Ground-state bootstrap of three planar rotors with gear-like coupling

The angles φⱼ have period 2π, and nⱼ = −i ∂/∂φⱼ has no cut-off. H = 2n₁² + n₂² + n₃² + V, with
  V = −2 cos(φ₁ + φ₃) − cos 3φ₁ − cos 3φ₂ − 2 cos(2φ₂ + φ₃) − cos 3φ₃.
Bound the ground energy E₀ on both sides.

Bounds are rounded outwards (lower ones down, upper ones up). Gaps and growth factors come from the printed numbers.

The ground state is invariant under (φ₁, φ₂, φ₃) → (−φ₁, −φ₂, −φ₃). For an angle θ, write i[H, θ] = 2κm with [θ, m] = i, and V′ = i[m, V]. The stationarity of m sin tθ is the recursion 2κt⟨m cos tθ m⟩ = ⟨V′ sin tθ⟩ − ½κt³⟨cos tθ⟩. For instance, at t = 1:
  θ = 3φ₁: κ = 18, m = (1/3)n₁, V′ = (2 sin(φ₁ + φ₃) + 3 sin 3φ₁)/3
    ⟨m cos θ m⟩ = (3 − 54⟨cos 3φ₁⟩ + 2⟨cos(2φ₁ − φ₃)⟩ − 2⟨cos(4φ₁ + φ₃)⟩ − 3⟨cos 6φ₁⟩)/216
  θ = φ₁ + φ₃: κ = 3, m = (2n₁ + n₃)/3, V′ = (6 sin(φ₁ + φ₃) + 6 sin 3φ₁ + 2 sin(2φ₂ + φ₃) + 3 sin 3φ₃)/3
    ⟨m cos θ m⟩ = (6 − 9⟨cos(φ₁ + φ₃)⟩ + 6⟨cos(2φ₁ − φ₃)⟩ + 3⟨cos(φ₁ − 2φ₃)⟩ + 2⟨cos(φ₁ − 2φ₂)⟩ − 6⟨cos(2φ₁ + 2φ₃)⟩ − 6⟨cos(4φ₁ + φ₃)⟩ − 2⟨cos(φ₁ + 2φ₂ + 2φ₃)⟩ − 3⟨cos(φ₁ + 4φ₃)⟩)/36
  θ = 3φ₂: κ = 9, m = (1/3)n₂, V′ = (3 sin 3φ₂ + 4 sin(2φ₂ + φ₃))/3
    ⟨m cos θ m⟩ = (3 + 4⟨cos(φ₂ − φ₃)⟩ − 27⟨cos 3φ₂⟩ − 3⟨cos 6φ₂⟩ − 4⟨cos(5φ₂ + φ₃)⟩)/108

For a real periodic F, H is the local energy ε = (H exp F)/exp F plus a positive form in the operators ∂ⱼ − ∂ⱼF. Take
  F = 0.3 cos(φ₁ + φ₃) + 0.06 cos 3φ₁ + 0.11 cos 3φ₂ + 0.21 cos(2φ₂ + φ₃) + 0.11 cos 3φ₃
  ∂₁F = −0.3 sin(φ₁ + φ₃) − 0.18 sin 3φ₁
  ∂₂F = −0.33 sin 3φ₂ − 0.42 sin(2φ₂ + φ₃)
  ∂₃F = −0.3 sin(φ₁ + φ₃) − 0.21 sin(2φ₂ + φ₃) − 0.33 sin 3φ₃
  ε = −0.38655 − 1.1 cos(φ₁ + φ₃) − 0.1386 cos(φ₂ − φ₃) + 0.08 cos 3φ₁ − 0.108 cos(2φ₁ − φ₃) − 0.099 cos(φ₁ − 2φ₃) − 0.063 cos(φ₁ − 2φ₂) − 0.01 cos 3φ₂ − 0.95 cos(2φ₂ + φ₃) − 0.01 cos 3φ₃ + 0.135 cos(2φ₁ + 2φ₃) − 0.0693 cos(2φ₂ − 2φ₃) + 0.108 cos(4φ₁ + φ₃) + 0.063 cos(φ₁ + 2φ₂ + 2φ₃) + 0.099 cos(φ₁ + 4φ₃) + 0.0324 cos 6φ₁ + 0.05445 cos 6φ₂ + 0.1386 cos(5φ₂ + φ₃) + 0.11025 cos(4φ₂ + 2φ₃) + 0.0693 cos(2φ₂ + 4φ₃) + 0.05445 cos 6φ₃
A sum of squares proves ε ≥ −2.5, so E₀ ≥ −2.5.

At level L, an operator O combines products of up to L of V's exponentials, and of up to L − 1 with one nⱼ. Every state has ⟨O†O⟩ ≥ 0, and the ground state is stationary and has ⟨O†[H, O]⟩ ≥ 0 too. The least and greatest ⟨H⟩ that they allow bound E₀, by exactly checked semidefinite duals. The gap is from the lower bound to the best trial energy, relative to the energy gained from V, −E₀ ≈ 1.12.

L | operators | lower, from ⟨O†O⟩ alone | lower | upper | gap | seconds
1 | 14 | −2.135 | −1.500 | none | 0.34 | 0.1
2 | 94 | −1.156 | −1.135 | 5.115 | 0.011 | 72

Trial states give E₀ ≤ −0.619 (a product state) and E₀ ≤ −1.123 (all |nⱼ| ≤ 9). With constraints left out at level 2:

restriction | lower | distance from the best trial energy grows by
no new operator uses 3φ₁ | −1.151 | ×2.3
no new operator uses φ₁ + φ₃ | −1.244 | ×10
no new operator uses 2φ₂ + φ₃ | −1.222 | ×8.3

The constraints bound other means too. The last two columns are uncertified.

mean of | certified at level 2, with ⟨H⟩ ≤ the trial energy | an optimum of ⟨O†O⟩ ≥ 0 at level 1 | product state
cos(φ₁ + φ₃) | [0.494, 0.552] | 0.62 | 0.47
cos(2φ₂ + φ₃) | [0.355, 0.427] | 0.54 | 0.36